A moment bootstrap for the Hubbard model on the diamond lattice at n = 1

Spin-½ electrons move on an infinite three-dimensional lattice with sites A and B in each cell. Each cell's bonds, with the far end's cell offset in brackets, are A–B, B–A(1,0,0), B–A(0,1,0), B–A(0,0,1). Each site has four bonds.

  H = −Σ_bonds t T_ij + Σ_sites (U/2) q_i²,

with T_ij = Σ_σ (c†_iσ c_jσ + h.c.) and q_i = n_i − 1. Here t = 1 and U = 4. There is n = 1 electron per site, and e is the ground-state energy per site. Which families of operators raise the lower bound on e most?

Bounds on e are rounded outwards (lower ones down, upper ones up). Gaps and percentages come from the rounded bounds.

For any operators O_a, the matrix ⟨O_a† O_b⟩ is positive semidefinite. The expectation values (moments) of a ground state averaged over the symmetries of H, particle–hole included, obey this. So the least energy of all symmetric moments that do, and that have the given density, is a lower bound, which a sum of squares certifies. Sites are named by position, so B100 is site B of cell (1,0,0). The equation of motion
  [c↑(A111), H] = −[c↑(B011) + c↑(B101) + c↑(B110) + c↑(B111)] + 4(n↓(A111) − ½) c↑(A111)
suggests which O to try.

Positive density matrices on single bonds, kept throughout, give e ≥ −3.1232. At that optimum the amplitudes g = ⟨c†_i↑ c_j↑⟩ around a site have Σg² = 4 × 0.485² ≈ 0.941, above Pauli's limit ⟨n↑⟩(1 − ⟨n↑⟩) = 0.500 × 0.500 ≈ 0.250. Operators are taken from windows: those of radius 0 to 2, counted in bonds, around the sites A000 B000 A001 A010 hold 4, 14 and 38 sites. Taking as O every c_i and c†_i in the largest window gives −1.7377. That optimum has Σg² = 4 × 0.2314² ≈ 0.214. The site is empty, spin up, spin down or doubly occupied with probabilities 0.0284, 0.4716, 0.4716 and 0.0284, for which Cauchy–Schwarz allows 0.4716(√0.0284 + √0.0284)² ≈ 0.054, so no state has these moments. Adding b_iσ = (2n_i,−σ − 1)c_iσ gives −1.1282. With windows of radius 0, 1 and 2 this bound is −1.5167, −1.1634 and −1.1282.

Upper bounds come from trial states. Uncorrelated sites, filled at random so as to minimize just the on-site terms, have energy 0. A Hartree–Fock state (local spins up to 0.29, hardly any net spin) gives e ≤ −0.8633. Separate rods holding 3/4 of the bonds, in matrix-product states of bond dimension 50, give e ≤ −0.6927. A gap is the distance from a lower bound to −0.8633, relative to the energy 0.8633 gained over the uncorrelated sites.

Each round now tries every remaining family and keeps the best. One-site operators fill the window of radius 2, and the others that of radius 1, which has 13 bonds. Here a pair i, j is a bond; a triple i, j, k is any three connected sites; l is two bonds from i; S is the spin. Adjoints and all spin components are included. The 4-site ρ is the density matrix of the sites A000 B000 A001 A010. A ground state also has ⟨[H, O]⟩ = 0, which is tried for number-conserving O of low degree whose equation needs no new moments. Trials above a size limit were skipped. Each entry is the rise of the rounded lower bound, in percent of the distance 0.2649 from −1.1282 to the upper bound, and 0 stands for anything under 0.05.
family | new moments at first | round 1 | round 2 | round 3 | round 4 | round 5 | round 6
{n_i, n_i², S_i, c†_i c_j} | 86 | 0 | 0 | 0 | 0 | 0.2 | 0.2
{c_i c_i, c_i c_j} | 29 | 0 | 0 | 0 | 0 | 0 | 0
q_i c_j | 39 | 7.9 | 0.5 | 0.4 | 0.1 | 0.2 | 0.2
S_i c_j | 48 | 20.0 | kept | kept | kept | kept | kept
c†_i c_j c_j | 39 | 1.2 | 0.1 | 0.1 | 0 | 0.2 | kept
S_i b_j | 48 | 10.1 | 3.6 | 6.2 | kept | kept | kept
q_i b_j | 39 | 5.0 | 0.3 | 0.5 | 0 | 0 | 0.1
c†_i c_j c_k | 269 | 1.2 | 1.4 | not tried | not tried | not tried | not tried
c_i c_j c_k | 37 | 0 | 0 | 0 | 0 | 0 | 0
S_i c_l | 119 | 3.7 | 4.6 | kept | kept | kept | kept
4-site ρ | 105 | 0.4 | 0.6 | 0.3 | 0.4 | kept | kept
⟨[H, O]⟩ = 0 | 0 | 0 | 0 | 0 | 0 | 0 | 0
Most of what q_i c_j offered in round 1 is also supplied by S_i c_j.

In the ladder each row adds to those above it. The last columns are some uncertified means at one optimum. Sums and limits use their unrounded values.
added | moments | largest matrix | seconds for this solve alone | lower bound | gap | q_i² | T_ij | S_i·S_j | Σg² | its Cauchy–Schwarz limit
bonds only | 7 | 4 | <0.1 | −3.1232 | 262% | 0.379 | 1.940 | −0.466 | 0.941 | 0.235
c_i | 14 | 38 | <0.1 | −1.7377 | 101% | 0.057 | 0.926 | −0.707 | 0.214 | 0.054
b_i | 32 | 76 | <0.1 | −1.1282 | 31% | 0.246 | 0.810 | −0.354 | 0.164 | 0.185
S_i c_j | 80 | 102 | 0.1 | −1.0752 | 25% | 0.286 | 0.823 | −0.175 | 0.169 | 0.204
S_i c_l | 252 | 162 | 0.8 | −1.0631 | 23% | 0.293 | 0.825 | −0.154 | 0.170 | 0.207
S_i b_j | 386 | 188 | 1 | −1.0467 | 21% | 0.305 | 0.828 | −0.158 | 0.171 | 0.212
4-site ρ | 478 | 188 | 2 | −1.0457 | 21% | 0.305 | 0.828 | −0.158 | 0.172 | 0.212
c†_i c_j c_j | 568 | 214 | 2 | −1.0452 | 21% | 0.306 | 0.828 | −0.157 | 0.172 | 0.212
{n_i, n_i², S_i, c†_i c_j} | 642 | 214 | 3 | −1.0447 | 21% | 0.306 | 0.829 | −0.156 | 0.172 | 0.213
A spin with four neighbours has Σ_j S_i·S_j ≥ −1.5. In the row 'b_i', a site holds a spin with probability 0.754, which allows −1.131, yet the sum is −1.417. The later rows respect this to 0.01.

From the bound −1.0447 after round 6, leaving out c_i costs 0.1236; b_i costs 0.0675; S_i c_l costs 0.0170; S_i b_j costs 0.0146; S_i c_j costs 0.0142; 4-site ρ costs 0.0018; c†_i c_j c_j costs 0.0006; {n_i, n_i², S_i, c†_i c_j} costs 0.0005.

The gap 0.1814 of the best bound splits among the terms of H by the difference of their uncertified means:
term | coefficient per site | mean in the bound | in the best trial state | part of the gap
q_i² | 2 | 0.3064 | 0.3273 | 0.042
T_ij | −2 | 0.8287 | 0.7590 | 0.139

Result: −1.0447 ≤ e ≤ −0.8633, a gap of 21%.